The Hartree–Fock weight in H₃CCu, from energy moments

H₃CCu has C–Cu in that order along the threefold axis z, and one H in the yz plane. It has C–H = 1.10 Å, C–Cu = 1.90 Å and ∠HCCu = 109°. Ĥ is the Coulomb Hamiltonian of 8 electrons (30 more are frozen) in 8 orbitals: 8a₁² 5e⁴ 9a₁² of Hartree–Fock (RHF) in def2-TZVP, and the span of their 4 most occupied MP2 natural virtuals. Its rounded integrals define a finite-basis problem, not the continuum one. Energies are in mEh, with totals counted from E(RHF) = −1678.520 Eh. The Fock levels are 8a₁ −490 (88% on Cu), 5e −469 (51% on Cu), 9a₁ −307 (61% on C), 10a₁ 352 (67% on Cu), 6e 988 and 11a₁ 1453. Percentages are uncertified weights of orbitals on sets of like atoms and, below, of vectors in excitations i → a of the RHF determinant (only the largest are listed).

ψ is the lowest of 924 ¹A′ states (in Cs), with energy E₀. Bound w = |⟨Φ|ψ⟩|², for the RHF determinant Φ, from its Lanczos coefficients a_k (diagonal) and b_k, which encode its energy moments, and a sharp floor under the second level. Bounds are rounded outwards. Widths are taken from the printed bounds; other table entries, intermediate steps and diagnostics use unrounded values.

As exceptions, (V/D)², the share of the variance and the share of the slack come from the printed numbers.

The second ¹A′ level (46% 9a₁ → 10a₁), rounded down, is β = 319. A verified Cholesky factorization of Ĥ − β plus a rank-one term proves that only ψ lies below it (this step needs the whole matrix, and is not timed below). So w is Φ's whole weight below 319. These are the heaviest excitations in ψ, each with the norm V and mean energy D of its part of ĤΦ, and the first-order weight (V/D)² (all uncertified):
excitation | coupling V | energy D | (V/D)² | weight in ψ
9a₁² → 10a₁² | 86 | 752 | 0.013 | 0.010
8a₁ 5e → 10a₁ 6e | 135 | 1884 | 0.0051 | 0.0041
8a₁² → 10a₁² | 66 | 1364 | 0.0023 | 0.0027
5e² → 6e² | 153 | 2468 | 0.0038 | 0.0026
8a₁ 5e → 6e 11a₁ | 173 | 2890 | 0.0036 | 0.0026

Their V² make up 62% of the variance, b₁² = 367.68². With a₁ = 0, Cantelli's inequality gives w ≥ 319²/(319² + 367.68²) ≈ 0.429. Next, a₂ = 2759.60, so the Ritz values are 1379.8 ∓ √(1379.8² + 367.68²) = −48.15 and 2807.75. As E₀ is below the first, averaging (Ĥ − 2807.75)² in Φ gives w ≤ (367.68² + 2807.75²)/2855.90² ≈ 0.984 (Gauss). For the other side, the pivots of the Lanczos matrix minus β start from d₁ = −319, with d₂ = 2759.60 − 319 + 367.68²/319 = 2864.4. Closing the chain with a* = β + b₂²/d₂ = 319 + 962.86²/2864.4 = 642.7 makes β an eigenvalue, with the levels −85.9, 319 and 3169.2 (Gauss–Radau) and the lowest eigenvector (1, −0.2337, 0.3089). No spectrum with these moments has less weight below β (Chebyshev–Markov–Stieltjes), so w ≥ 1/(1 + 0.2337² + 0.3089²) ≈ 0.869.

Repeating this for 10 steps (4 ms to find a_k and b_k), the lowest levels also enclose E₀ (Lehmann, Ritz). The last column uses the uncertified w = 0.96720:
k | a_k | b_k | d_k | a* | E₀ ≥ | E₀ ≤ | w ≥ | w ≤ | width/(1 − w)
1 | 0 | 368 | −319 | −105 | −423.8 | 0 | 0.429 | 1 | 17
2 | 2760 | 963 | 2864 | 643 | −86.0 | −48.1 | 0.869 | 0.984 | 3.5
3 | 3312 | 2127 | 2669 | 2014 | −65.9 | −53.2 | 0.931 | 0.978 | 1.4
4 | 4094 | 1794 | 2081 | 1866 | −60.9 | −56.1 | 0.950 | 0.973 | 0.70
5 | 5204 | 2378 | 3338 | 2013 | −58.7 | −56.9 | 0.9603 | 0.9698 | 0.29
6 | 4732 | 2144 | 2719 | 2009 | −57.97 | −57.31 | 0.9643 | 0.9686 | 0.13
7 | 5453 | 2343 | 3443 | 1913 | −57.66 | −57.42 | 0.9663 | 0.9680 | 0.052
8 | 4666 | 2543 | 2753 | 2667 | −57.57 | −57.46 | 0.96695 | 0.96776 | 0.025
9 | 4408 | 2300 | 1741 | 3357 | −57.548 | −57.498 | 0.96710 | 0.96755 | 0.014
10 | 5033 | 2070 | 1676 | 2875 | −57.541 | −57.520 | 0.96716 | 0.96738 | 0.0067

At k = 3, 77% of the slack is in the lower bound, whose spectrum puts 0.053 at 319. The true second level has 0.0021, and the heaviest excited levels have 0.0056 at 689 (68% 9a₁² → 10a₁²), 0.0078 at 844 (66% 8a₁ 9a₁ → 10a₁²) and 0.0043 at 3092 (24% 8a₁² → 11a₁²), uncertified. Lowering β to 131 or 18 would leave w ≥ 0.828 or 0.453. Knowing E₀ = −57.54 would give Eckart's w ≥ 319/376.54 ≈ 0.847, and Gordon's w ≤ 1/(1 + (57.54/367.68)²) ≈ 0.977, and then [0.952, 0.971] at k = 2, [0.9610, 0.9684] at k = 3 and [0.9652, 0.9678] at k = 4.

Varying C–Cu, with new orbitals each time:
C–Cu | b₁ | a₂ | b₂ | β | w ≥ (Cantelli) | w at k = 2 | w later | heaviest excitation
1.90 Å | 368 | 2760 | 963 | 319 | 0.429 | [0.869, 0.984] | [0.9643, 0.9686] at k = 6 | 1.0% 9a₁² → 10a₁²
2.10 Å | 366 | 2919 | 1016 | 283 | 0.374 | [0.850, 0.985] | [0.9632, 0.9652] at k = 7 | 1.7% 9a₁² → 10a₁²
2.30 Å | 311 | 2623 | 1030 | 265 | 0.420 | [0.844, 0.987] | [0.9585, 0.9604] at k = 7 | 2.6% 9a₁² → 10a₁²